Density-matrix bounds for thioketene (H₂CCS) as C1–C2–S bends, (8e, 8o)

The model geometry is planar C2v, with these bond lengths in Å: C1–C2 1.31; C2–S 1.56; C1–H1, C1–H2 1.09. Angles: C1–C2–S 180°, H1–C1–C2 121°. From there the angle C1–C2–S is set to θ = 90°, 105°, 120°, 135°, 150°, 165° and 180°, the two arms turning rigidly in the molecular plane, so that the dihedral H1–C1–C2–S is 0°. At each point H is the Coulomb Hamiltonian of 8 electrons in the 8 natural orbitals of a ¹A′ CASSCF/cc-pVDZ solution, with 11 inner orbitals (9 a′, 2 a″) kept full. This finite model is defined by its integrals in double precision, and its lower bounds say nothing about the continuum.

Orbitals at 165° (Cs labels; main atomic weights):
1 (a′): σ(C1–C2); C1 2p 39%, C2 2s 29%, C2 2p 20%
2 (a′): σ(C2–S); S 3p 51%, C2 2p 30%
3 (a″): π(C1–C2); C1 2p 53%, C2 2p 46%
4 (a′): in-plane π(C2–S); S 3p 60%, C2 2p 36%
5 (a′): in-plane π*(C2–S); C2 2p 55%, S 3p 37%
6 (a″): π*(C1–C2); C2 2p 48%, C1 2p 44%
7 (a′): σ*(C2–S); C2 2s 38%, S 3p 35%
8 (a′): σ*(C1–C2); C2 2p 36%, C1 2p 22%, C1 2s 21%

E(θ) is H's lowest singlet eigenvalue, in millihartree (mEh) from −474.372 hartree. The correlation energy will mean its depth below the restricted Hartree–Fock solution of H that is reached from Φ, the closed-shell determinant of these orbitals with most weight in that state. How do the lower bounds hold up along this path, and do MP2 or coupled cluster fall below them?

Energy bounds are rounded outwards (lower ones down, upper ones up), and MP2, CCSD and CCSD(T) energies towards E. The bounds' gaps, and the percentages that follow, come from the printed numbers.

⟨H⟩ is linear in the one- and two-electron density matrices (the moments), so its minimum under conditions that every state obeys is a lower bound, here certified in interval arithmetic. The minimizing moments are called the optimum. With annihilators a, occupations n = a†a and their total N, ⟨B†B⟩ ≥ 0 for any linear combination B of monomials aa (D), a†a† (Q) or a†a (G). For aaa (T1) or a†aa (T2), the three-electron terms cancel in ⟨B†B + BB†⟩ ≥ 0. The moments are spin-invariant, and obey the sum rules ⟨X(N − 8)⟩ = ⟨XS_z⟩ = 0 for X = 1 or a†a.

Full CI gives the trial state Ψ (¹A′), which is numerically exact, so the gaps below are the lower bounds' own slack.
θ | natural occupations | weight of Φ | correlation energy | E ≤
90° | 1.98 1.97 1.92 1.83 0.17 0.08 0.02 0.02 | 0.86 | 135 | 78.747
105° | 1.98 1.97 1.93 1.80 0.20 0.07 0.02 0.02 | 0.85 | 141 | 2.980
120° | 1.98 1.98 1.93 1.85 0.15 0.07 0.02 0.02 | 0.88 | 130 | −47.147
135° | 1.98 1.98 1.94 1.89 0.11 0.06 0.02 0.02 | 0.90 | 121 | −79.901
150° | 1.98 1.98 1.94 1.92 0.08 0.06 0.02 0.02 | 0.91 | 115 | −100.806
165° | 1.98 1.97 1.94 1.93 0.07 0.06 0.03 0.02 | 0.92 | 112 | −112.639
180° | 1.98 1.97 1.94 1.94 0.07 0.06 0.03 0.02 | 0.92 | 110 | −116.497

Lower bounds, with each gap as a share of the correlation energy:
θ | DQ | DQG | DQG+T1 | DQG+T1+T2
90° | −574 (484%) | 57.8 (16%) | 71.22 (5.6%) | 77.854 (0.66%)
105° | −579 (413%) | −17.1 (14%) | −3.99 (4.9%) | 2.190 (0.56%)
120° | −587 (415%) | −65.91 (14%) | −53.27 (4.7%) | −47.837 (0.53%)
135° | −598 (428%) | −97.59 (15%) | −85.37 (4.5%) | −80.514 (0.51%)
150° | −609 (442%) | −117.76 (15%) | −105.89 (4.4%) | −101.371 (0.49%)
165° | −616 (449%) | −129.17 (15%) | −117.55 (4.4%) | −113.178 (0.48%)
180° | −619 (457%) | −132.88 (15%) | −121.37 (4.4%) | −117.028 (0.48%)
mean seconds | 0.2 | 0.3 | 0.8 | 6.1

Next is the DQG optimum, uncertified. An eigenvalue is the least value of a condition's mean square over B with coefficients of norm 1 (– if above −10⁻⁵).
θ | DQG gap | largest difference from Ψ's occupations | T1 eigenvalue | T2 eigenvalue | gap closed by T1
90° | 20.947 | 0.023 | −0.011 | −0.017 | 64%
105° | 20.08 | 0.025 | −0.011 | −0.016 | 65%
120° | 18.763 | 0.021 | −0.0099 | −0.014 | 67%
135° | 17.689 | 0.016 | −0.0093 | −0.013 | 69%
150° | 16.954 | 0.012 | −0.0088 | −0.013 | 70%
165° | 16.531 | 0.010 | −0.0084 | −0.013 | 70%
180° | 16.383 | 0.0098 | −0.0085 | −0.013 | 70%

At 90°, where the DQG gap is largest in mEh, Ψ has the leading weights |22220000⟩ 0.861, |22202000⟩ 0.069, |22020200⟩ 0.022 (digits are occupations of that point's natural orbitals, in order). The DQG optimum violates T1, for example on orbitals 3 [π(C1–C2)], 4 [in-plane π(C2–S)], 5 [in-plane π*(C2–S)] and 6 [π*(C1–C2)]. Take B₁ = a₅↑a₃↓a₃↑ and B₂ = a₆↑a₄↓a₃↑ (braces are anticommutators).
rounded mean of | Ψ | DQG
{B₁†, B₁} = n₃↑n₃↓n₅↑ + (1−n₃↑)(1−n₃↓)(1−n₅↑) = 1 − n₃↑ − n₃↓ − n₅↑ + n₃↑n₃↓ + n₃↑n₅↑ + n₃↓n₅↑ | 0.100 | 0.107
{B₂†, B₂} = n₃↑n₄↓n₆↑ + (1−n₃↑)(1−n₄↓)(1−n₆↑) | 0.006 | 0.003
{B₁†, B₂} = [n₃↑ + (1−n₃↑)]a†₃↓a†₅↑a₆↑a₄↓ = a†₃↓a†₅↑a₆↑a₄↓ | −0.020 | −0.029
In the last column the cross term's size exceeds the Cauchy–Schwarz limit √(0.107×0.003) = 0.018. For B = B₁ + 3B₂, ⟨B†B + BB†⟩ = 0.107 + 9×0.003 − 6×0.029 = −0.040, against 0.034 in Ψ. Alone, this 2×2 block gives E ≥ 58.1, closing 1.4% of the gap.

That optimum also violates T2, for example on orbitals 3 [π(C1–C2)], 4 [in-plane π(C2–S)], 5 [in-plane π*(C2–S)] and 6 [π*(C1–C2)]. Take B₁ = a†₃↓a₆↑a₄↑ and B₂ = a†₄↓a₅↑a₄↑.
rounded mean of | Ψ | DQG
{B₁†, B₁} = (1−n₃↓)n₄↑n₆↑ + n₃↓(1−n₄↑)(1−n₆↑) = n₃↓ − n₃↓n₄↑ − n₃↓n₆↑ + n₄↑n₆↑ | 0.100 | 0.103
{B₂†, B₂} = n₄↑(1−n₄↓)n₅↑ + (1−n₄↑)n₄↓(1−n₅↑) | 0.006 | 0.004
{B₁†, B₂} = −[n₄↑ + (1−n₄↑)]a†₄↓a†₆↑a₅↑a₃↓ = −a†₄↓a†₆↑a₅↑a₃↓ | 0.020 | 0.029
In the last column the cross term's size exceeds the Cauchy–Schwarz limit √(0.103×0.004) = 0.020. For B = B₁ − 3B₂, ⟨B†B + BB†⟩ = 0.103 + 9×0.004 − 6×0.029 = −0.035, against 0.034 in Ψ. Alone, this 2×2 block gives E ≥ 58.1, closing 1.4% of the gap.

At 165°, Ψ has the leading weights |22220000⟩ 0.918, |22202000⟩ 0.024, |22020200⟩ 0.021. The DQG optimum violates T1, for example on orbitals 1 [σ(C1–C2)], 2 [σ(C2–S)], 7 [σ*(C2–S)] and 8 [σ*(C1–C2)]. Take B₁ = a₈↑a₇↑a₁↑ and B₂ = a₈↑a₇↑a₂↑.
rounded mean of | Ψ | DQG
{B₁†, B₁} = n₁↑n₇↑n₈↑ + (1−n₁↑)(1−n₇↑)(1−n₈↑) = 1 − n₁↑ − n₇↑ − n₈↑ + n₁↑n₇↑ + n₁↑n₈↑ + n₇↑n₈↑ | 0.0019 | 0.0022
{B₂†, B₂} = n₂↑n₇↑n₈↑ + (1−n₂↑)(1−n₇↑)(1−n₈↑) | 0.0015 | 0.0002
{B₁†, B₂} = [n₇↑n₈↑ − (1−n₇↑)(1−n₈↑)]a†₁↑a₂↑ = −(1 − n₇↑ − n₈↑)a†₁↑a₂↑ | −0.0011 | −0.0035
In the last column the cross term's size exceeds the Cauchy–Schwarz limit √(0.0022×0.0002) = 0.0007. For B = B₁ + B₂, ⟨B†B + BB†⟩ = 0.0022 + 0.0002 − 2×0.0035 = −0.0046, against 0.0012 in Ψ. Alone, this 2×2 block gives E ≥ −128.72, closing 2.7% of the gap.

That optimum also violates T2, for example on orbitals 3 [π(C1–C2)], 4 [in-plane π(C2–S)], 5 [in-plane π*(C2–S)] and 6 [π*(C1–C2)]. Take B₁ = a†₆↓a₅↑a₃↑ and B₂ = a†₅↓a₅↑a₄↑.
rounded mean of | Ψ | DQG
{B₁†, B₁} = n₃↑n₅↑(1−n₆↓) + (1−n₃↑)(1−n₅↑)n₆↓ = n₆↓ + n₃↑n₅↑ − n₃↑n₆↓ − n₅↑n₆↓ | 0.054 | 0.054
{B₂†, B₂} = n₄↑n₅↑(1−n₅↓) + (1−n₄↑)(1−n₅↑)n₅↓ | 0.003 | 0.000
{B₁†, B₂} = −[n₅↑ + (1−n₅↑)]a†₃↑a†₅↓a₆↓a₄↑ = −a†₃↑a†₅↓a₆↓a₄↑ | −0.008 | −0.015
In the last column B₂ has a mean square of about zero, which by Cauchy–Schwarz leaves no room for such a cross term. For B = B₁ + 3B₂, ⟨B†B + BB†⟩ = 0.054 + 9×0.000 − 6×0.015 = −0.036, against 0.033 in Ψ. Alone, this 2×2 block gives E ≥ −128.91, closing 1.6% of the gap.

At 180°, Ψ has the leading weights |22220000⟩ 0.920, |22202000⟩ 0.022, |22020200⟩ 0.021. The DQG optimum violates T1, for example on orbitals 1 [σ(C1–C2)], 2 [σ(C2–S)], 7 [σ*(C2–S)] and 8 [σ*(C1–C2, C2–S)]. Take B₁ = a₈↑a₇↑a₁↑ and B₂ = a₈↑a₇↑a₂↑.
rounded mean of | Ψ | DQG
{B₁†, B₁} = n₁↑n₇↑n₈↑ + (1−n₁↑)(1−n₇↑)(1−n₈↑) = 1 − n₁↑ − n₇↑ − n₈↑ + n₁↑n₇↑ + n₁↑n₈↑ + n₇↑n₈↑ | 0.0017 | 0.0020
{B₂†, B₂} = n₂↑n₇↑n₈↑ + (1−n₂↑)(1−n₇↑)(1−n₈↑) | 0.0019 | 0.0010
{B₁†, B₂} = [n₇↑n₈↑ − (1−n₇↑)(1−n₈↑)]a†₁↑a₂↑ = −(1 − n₇↑ − n₈↑)a†₁↑a₂↑ | 0.0014 | 0.0040
In the last column the cross term's size exceeds the Cauchy–Schwarz limit √(0.0020×0.0010) = 0.0014. For B = B₁ − B₂, ⟨B†B + BB†⟩ = 0.0020 + 0.0010 − 2×0.0040 = −0.0050, against 0.0008 in Ψ. Alone, this 2×2 block, the better of two tried, gives E ≥ −132.30, closing 3.5% of the gap.

MP2, CCSD (iterated from the CISD amplitudes) and CCSD(T) are floating-point values for the same H, on the restricted Hartree–Fock solution that Φ relaxes to.
θ | HOMO–LUMO gap (hartree) | MP2 | CCSD | CCSD(T)
90° | 0.43 | 107.1 | 82.2 | 79.36
105° | 0.42 | 33.2 | 5.0 | 3.82
120° | 0.46 | −20.0 | −45.53 | −46.43
135° | 0.51 | −55.7 | −78.49 | −79.27
150° | 0.55 | −78.7 | −99.52 | −100.22
165° | 0.57 | −91.7 | −111.42 | −112.08
180° | 0.58 | −96.0 | −115.30 | −115.95
All the values shown lie above the upper bounds, and so above E.

One point's lower bound and another's upper bound enclose E(90°) − E(180°), which the trial energies put at 195.244.
conditions | at least | at most | width over that
DQG | 57.8 − (−116.497) = 174.297 | 78.747 − (−132.88) = 211.627 | 19%
DQG+T1 | 71.22 − (−116.497) = 187.717 | 78.747 − (−121.37) = 200.117 | 6.4%
DQG+T1+T2 | 77.854 − (−116.497) = 194.351 | 78.747 − (−117.028) = 195.775 | 0.73%
DQG+T1+T2 proves that 180° is the lowest of these points in this orbital space, whereas DQG+T1 cannot rule out 165°.